A local average in the Ising ferromagnet in a field on the honeycomb lattice

The infinite honeycomb lattice has sites A and B in each cell (x,y). The bonds are A–B, A–B(−1,0), A–B(0,−1) and their translates, where a bare letter means cell 0. Each site has a spin + or −, and δᵢⱼ is 1 for equal spins and 0 otherwise, while uᵢ is 1 for + and 0 for −. The Boltzmann weight has a factor (3/2)^δᵢⱼ for each bond and (4/3)^uᵢ for each site. Up to a shift of the energy's zero, that is H = −ΣJσᵢσⱼ − hΣσᵢ with βJ = 0.203 and βh = 0.144. Bound ⟨uᵢ⟩ on site B, averaged over the lattice's symmetries, in any periodic Gibbs state.

Bounds are rounded outwards (lower ones down, upper ones up), and the gaps between them come from the printed numbers.

Averaging over lattice symmetries keeps a state Gibbs. In a Gibbs state any finite set of free sites has Boltzmann probabilities given its boundary (the Dobrushin–Lanford–Ruelle equations), but the boundary's distribution is unknown. So any quantity's average lies between its least and greatest conditional mean, and terms that average to zero by symmetry may be added to it first. The tables give these conditional means, with one boundary state for each distinct row of means, and in each ⟨X⟩ is the wanted average.

Let site 0 = A be free, with the boundary 1 = B, 2 = B(−1,0), 3 = B(0,−1). Take X = u₀ and Y = (u₁ + u₂ + u₃)/3. By symmetry ⟨X⟩ = ⟨Y⟩.
boundary | odds +:− | X | Y | X + (23/20)(X − Y) | X + (X − Y)
+++ | 9:2 | 9/11 | 1 | 0.609 | 0.636
++− | 2:1 | 2/3 | 2/3 | 0.667 | 2/3
+−− | 8:9 | 8/17 | 1/3 | 0.628 | 0.608
−−− | 32:81 | 32/113 | 0 | 344/565 | 0.566
X + (23/20)(X − Y) is least at −−−, so ⟨X⟩ ≥ 344/565. X + (X − Y) is greatest at ++−, so ⟨X⟩ ≤ 2/3.

Let sites 0 = B(−1,0) and 1 = A be free, with the boundary 2 = A(−1,0), 3 = A(−1,1), 4 = B, 5 = B(0,−1). Take X = (u₀ + u₁)/2, Y = (u₂ + u₃ + u₄ + u₅)/4, V = δ₀₁ and W = (δ₀₂ + δ₀₃ + δ₁₄ + δ₁₅)/4. By symmetry ⟨X⟩ = ⟨Y⟩ and ⟨V⟩ = ⟨W⟩.
boundary | odds ++:+−:−+:−− | X | Y | V | W | X + (35/44)(X − Y) − (4/19)(V − W) | X + (7/9)(X − Y) − (2/25)(V − W)
++++ | 9:2:2:1 | 11/14 | 1 | 5/7 | 11/14 | 0.6303 | 0.625
+++− | 36:18:8:9 | 49/71 | 3/4 | 45/71 | 179/284 | 0.642 | 0.643302
++−− | 144:162:32:81 | 241/419 | 1/2 | 225/419 | 549/838 | 0.660 | 0.643
+−+− | 16:8:8:9 | 24/41 | 1/2 | 25/41 | 1/2 | 0.6302 | 0.643
+−−− | 64:72:32:81 | 116/249 | 1/4 | 145/249 | 185/332 | 0.632 | 0.632
−−−− | 256:288:288:729 | 0.3485 | 0 | 0.6310 | 0.6515 | 0.6300 | 0.621
X + (35/44)(X − Y) − (4/19)(V − W) is least at −−−−, so ⟨X⟩ ≥ 0.6300. X + (7/9)(X − Y) − (2/25)(V − W) is greatest at +++−, so ⟨X⟩ ≤ 0.6434.

Let sites 0 = B(0,−1), 1 = A(1,−1) and 2 = A be free, with the boundary 3 = A(0,−1), 4 = B(1,−1), 5 = B(1,−2), 6 = B, 7 = B(−1,0). Take X = u₀, Y = u₃, V = (u₁ + u₂)/2 and W = (u₁ + u₂ + u₃ + u₄ + u₅ + u₆ + u₇)/7. By symmetry ⟨X⟩ = ⟨Y⟩, ⟨X⟩ = ⟨V⟩ and ⟨X⟩ = ⟨W⟩.
boundary | X | Y | V | W | X + (43/64)(X − Y) + (46/19)(X − V) − (109/163)(X − W) | X + (18/59)(X − Y) + (16/41)(X − V) + (9/65)(X − W)
+++++ | 242/323 | 1 | 252/323 | 0.937 | 0.631 | 0.635
++++− | 44/61 | 1 | 127/183 | 0.770 | 0.633 | 0.640
+++−− | 0.6881 | 1 | 0.5915 | 0.5976 | 0.652 | 0.643
++−+− | 648/937 | 1 | 568/937 | 0.601769 | 0.630998 | 0.643
++−−− | 216/329 | 1 | 0.5028 | 0.4294 | 0.646 | 0.643
+−−−− | 0.6197 | 1 | 0.3993 | 0.2569 | 0.655 | 0.640
−++++ | 0.5704184 | 0 | 0.7530937 | 0.7865982 | 0.656 | 0.643224
−+++− | 176/329 | 0 | 653/987 | 0.618 | 0.643 | 0.637
−++−− | 0.4951 | 0 | 0.5588 | 0.4454 | 0.640 | 0.628
−+−+− | 288/577 | 0 | 328/577 | 0.4481 | 0.633 | 0.631
−+−−− | 96/209 | 0 | 0.465 | 0.276 | 0.632 | 0.623
−−−−− | 0.420 | 0 | 0.362 | 0.103 | 0.631 | 0.615
X + (43/64)(X − Y) + (46/19)(X − V) − (109/163)(X − W) is least at ++−+−, so ⟨X⟩ ≥ 0.6309. X + (18/59)(X − Y) + (16/41)(X − V) + (9/65)(X − W) is greatest at −++++, so ⟨X⟩ ≤ 0.6433.

Using every such identity gives a linear program for the boundary states' probabilities. Each row below adds one set of free sites, which replaces any that it contains. Gaps are relative to |⟨uᵢ⟩ − 1/2|, the distance from random states, which is 0.138 at the last row's midpoint.
region added | unknowns | ⟨uᵢ⟩ ≥ | ⟨uᵢ⟩ ≤ | gap | time
each single site | 4 | 0.608 | 0.667 | 43% | <0.01 s
B(−1,0), A | 7 | 0.630 | 0.644 | 10% | <0.01 s
B(0,−1), A(1,−1), A | 20 | 0.6353 | 0.6399 | 3.3% | 0.01 s
A, B, A(1,0), A(0,1) | 16 | 0.6353 | 0.6394 | 3.0% | 0.01 s
B(0,−1), A(1,−1), A, B, A(1,0) | 56 | 0.6365 | 0.6388 | 1.7% | 0.06 s
B(0,−1), A(1,−1), B(1,−1), A, B, A(1,0) | 29 | 0.6365 | 0.6388 | 1.7% | 0.03 s
B(0,−1), A(1,−1), B(1,−1), A, B, A(1,0), A(0,1) | 72 | 0.63774 | 0.63823 | 0.36% | 0.2 s
B(1,−2), B(0,−1), A(1,−1), B(1,−1), A, B, A(1,0), A(0,1) | 76 | 0.63778 | 0.63820 | 0.30% | 0.3 s
B(0,−1), A(1,−1), B(1,−1), A, B, A(1,0), A(0,1), B(0,1), A(1,1) | 332 | 0.63796 | 0.63808 | 0.087% | 11 s
B(0,−1), A(1,−1), B(1,−1), A, B, A(1,0), B(1,0), A(0,1), B(0,1), A(1,1) | 152 | 0.63796 | 0.63807 | 0.080% | 3 s

In row 7, the range is [0.5315, 0.6925] from one region and its own symmetries alone, [0.6364, 0.6389] with identities between single sites and [0.6377, 0.6383] with those between pairs. With the weight (3/2)^(δᵢⱼ) changed to w^(δᵢⱼ), row 7 gives [0.5874, 0.5875] at w = 8/7, [0.6008, 0.6010] at w = 5/4, [0.7316, 0.7415] at w = 2 and [0.8911, 0.9239] at w = 3.